Weighted Anderson clusters for a spin-½ Heisenberg strip with six sites and one heptagon per cell

Each cell n ∈ ℤ has spins aₙ, bₙ, cₙ, dₙ, fₙ and gₙ of length ½ (ħ = 1), and

H = Σₙ [0.5 (aₙ·bₙ + gₙ·aₙ₊₁) + aₙ·cₙ + fₙ·aₙ₊₁ + 2 (bₙ·dₙ + dₙ·gₙ) + cₙ·fₙ].

Bound the ground-state energy per cell, e, by sharing each coupling among its copies in a finite cluster, equally and then optimally.

Gaps come from the printed, rounded bounds.

If the translates of K add up to H, then e is at least K's lowest level. All bounds are verified and rounded outwards. On the consecutive sites a₁, b₁, c₁, d₁, f₁, g₁, a₂ (written a₁…a₂), equal shares give

K = (1/2) (a₁·b₁ + g₁·a₂) + a₁·c₁ + f₁·a₂ + 2 (b₁·d₁ + d₁·g₁) + c₁·f₁.

The sectors of K begin at −3.6595 for total spin ½ (14 multiplets), −2.831 for 3/2 (14), −1.098 for 5/2 (6) and 2 for 7/2 (1). So e ≥ −3.660.

On a₁…c₂, equal shares give

K = (1/4) (a₁·b₁ + a₂·b₂) + (1/2) (g₁·a₂ + a₁·c₁ + a₂·c₂) + f₁·a₂ + 2 (b₁·d₁ + d₁·g₁) + c₁·f₁.

The sectors of K begin at −3.494 for total spin ½ (42 multiplets), −3.483 for 3/2 (48), −2.773 for 5/2 (27), −1.074 for 7/2 (8) and 2 for 9/2 (1). So e ≥ −3.494.

The lowest multiplet has ⟨a₁·b₁⟩ = −0.52 and ⟨a₂·b₂⟩ = −0.22; ⟨a₁·c₁⟩ = −0.19 and ⟨a₂·c₂⟩ = −0.57. To first order, moving part of a positive coupling to a copy with a higher mean raises the level, though the joint optimum need not follow this for every copy. Optimizing and rounding gives

K = 0.3 a₁·b₁ + 0.2 a₂·b₂ + 0.5 g₁·a₂ + 0.59 a₁·c₁ + 0.41 a₂·c₂ + f₁·a₂ + 2 b₁·d₁ + 2 d₁·g₁ + c₁·f₁.

The sectors of K begin at −3.4806 for total spin ½, −3.4812 for 3/2, −2.760 for 5/2, −1.078 for 7/2 and 2 for 9/2. So e ≥ −3.482. This cluster's −3.481 in the table below uses the shares before rounding.

Matrix-product states of bond dimension χ give e ≤ −2.832 (χ = 2), −3.333 (χ = 4), −3.375 (χ = 8), −3.384 (χ = 16) and −3.386 (χ = 32 to 48). For 13 of the 35 clusters tried, picked by their results, the table has the lower bound with equal shares, that level's total spin, and the bound with optimized shares. A gap is the distance to −3.386 as a fraction of |e| ≈ 3.386.

cluster | spins | states | equal shares | total spin | gap | optimized | gap | time
a₁…a₂ | 7 | 128 | −3.660 | ½ | 8.1% | −3.660 | 8.1% | 0.01 s
a₁…b₂ | 8 | 256 | −3.676 | 1 | 8.6% | −3.658 | 8.0% | 0.02 s
a₁…c₂ | 9 | 512 | −3.494 | ½ | 3.2% | −3.481 | 2.8% | 0.04 s
b₁…d₂ | 9 | 512 | −4.028 | ½ | 19% | −3.724 | 10% | 0.03 s
c₁…f₂ | 9 | 512 | −4.434 | ½ | 31% | −4.434 | 31% | 0.01 s
d₁…g₂ | 9 | 512 | −4.028 | ½ | 19% | −3.724 | 10% | 0.03 s
f₁…a₃ | 9 | 512 | −3.494 | ½ | 3.2% | −3.481 | 2.8% | 0.04 s
g₁…b₃ | 9 | 512 | −3.689 | ½ | 8.9% | −3.652 | 7.9% | 0.04 s
f₁…b₃ | 10 | 1024 | −3.598 | 1 | 6.3% | −3.481 | 2.8% | 0.05 s
f₁…c₃ | 11 | 2048 | −3.672 | 3/2 | 8.4% | −3.471 | 2.5% | 0.08 s
a₁…g₂ | 12 | 4096 | −3.637 | 1 | 7.4% | −3.469 | 2.5% | 0.1 s
a₁…a₃ | 13 | 8192 | −3.503 | ½ | 3.5% | −3.435 | 1.4% | 0.1 s
a₁…b₃ | 14 | 16384 | −3.535 | 1 | 4.4% | −3.435 | 1.4% | 0.9 s

So −3.435 ≤ e ≤ −3.386. The lower bound comes from the row a₁…a₃, by a separate certificate that is not printed. The cluster c₁…f₂, which cuts a₁·c₁, b₁·d₁ on the left and f₂·a₃, d₂·g₂ on the right, leaves an optimized gap of 1.048, which is 11 times the 0.095 of a₁…c₂, which cuts g₀·a₁, f₀·a₁ on the left and b₂·d₂, c₂·f₂ on the right. On f₁…c₃ optimizing gains 0.201. With the rest kept equal, reweighting aₙ·bₙ and gₙ·aₙ₊₁ alone recovers 6% of the unrounded gain; aₙ·cₙ and fₙ·aₙ₊₁ alone, 70% (separate gains need not add up).

On a₁…a₃, the rounded shares below, listed from left to right, prove e ≥ −3.436. This cluster's −3.435 in the table above uses the shares before rounding. At the optimum, some state of the lowest level gives all copies of a term one mean. The means are uncertified.

term | copies' means at equal shares | new shares | common mean at the optimum | trial state
aₙ·bₙ | −0.30, 0.01 | 0.13, 0.37 | −0.134 | −0.124
gₙ·aₙ₊₁ | 0.01, −0.30 | 0.37, 0.13 | −0.134 | −0.124
aₙ·cₙ | −0.52, −0.46 | 0.26, 0.74 | −0.433 | −0.409
fₙ·aₙ₊₁ | −0.46, −0.52 | 0.74, 0.26 | −0.433 | −0.409
bₙ·dₙ | −0.44, −0.55 | 0.99, 1.01 | −0.496 | −0.496
dₙ·gₙ | −0.55, −0.44 | 1.01, 0.99 | −0.496 | −0.496
cₙ·fₙ | −0.40, −0.40 | 0.5, 0.5 | −0.450 | −0.461

With coupling J on aₙ·cₙ, fₙ·aₙ₊₁ and cₙ·fₙ, the cluster a₁…c₂ has these rounded best shares. The upper bounds use χ ≤ 16.

J | equal-share bound | shares of aₙ·bₙ | aₙ·cₙ | e ≥ | e ≤
0.25 | −2.617 | 0.5, 0 | 0.25, 0 | −2.582 | −2.537
0.5 | −2.879 | 0.4, 0.1 | 0.4, 0.1 | −2.841 | −2.783
1.5 | −4.168 | 0.275, 0.225 | 0.81, 0.69 | −4.164 | −4.032
2 | −4.858 | 0.26, 0.24 | 1.04, 0.96 | −4.855 | −4.688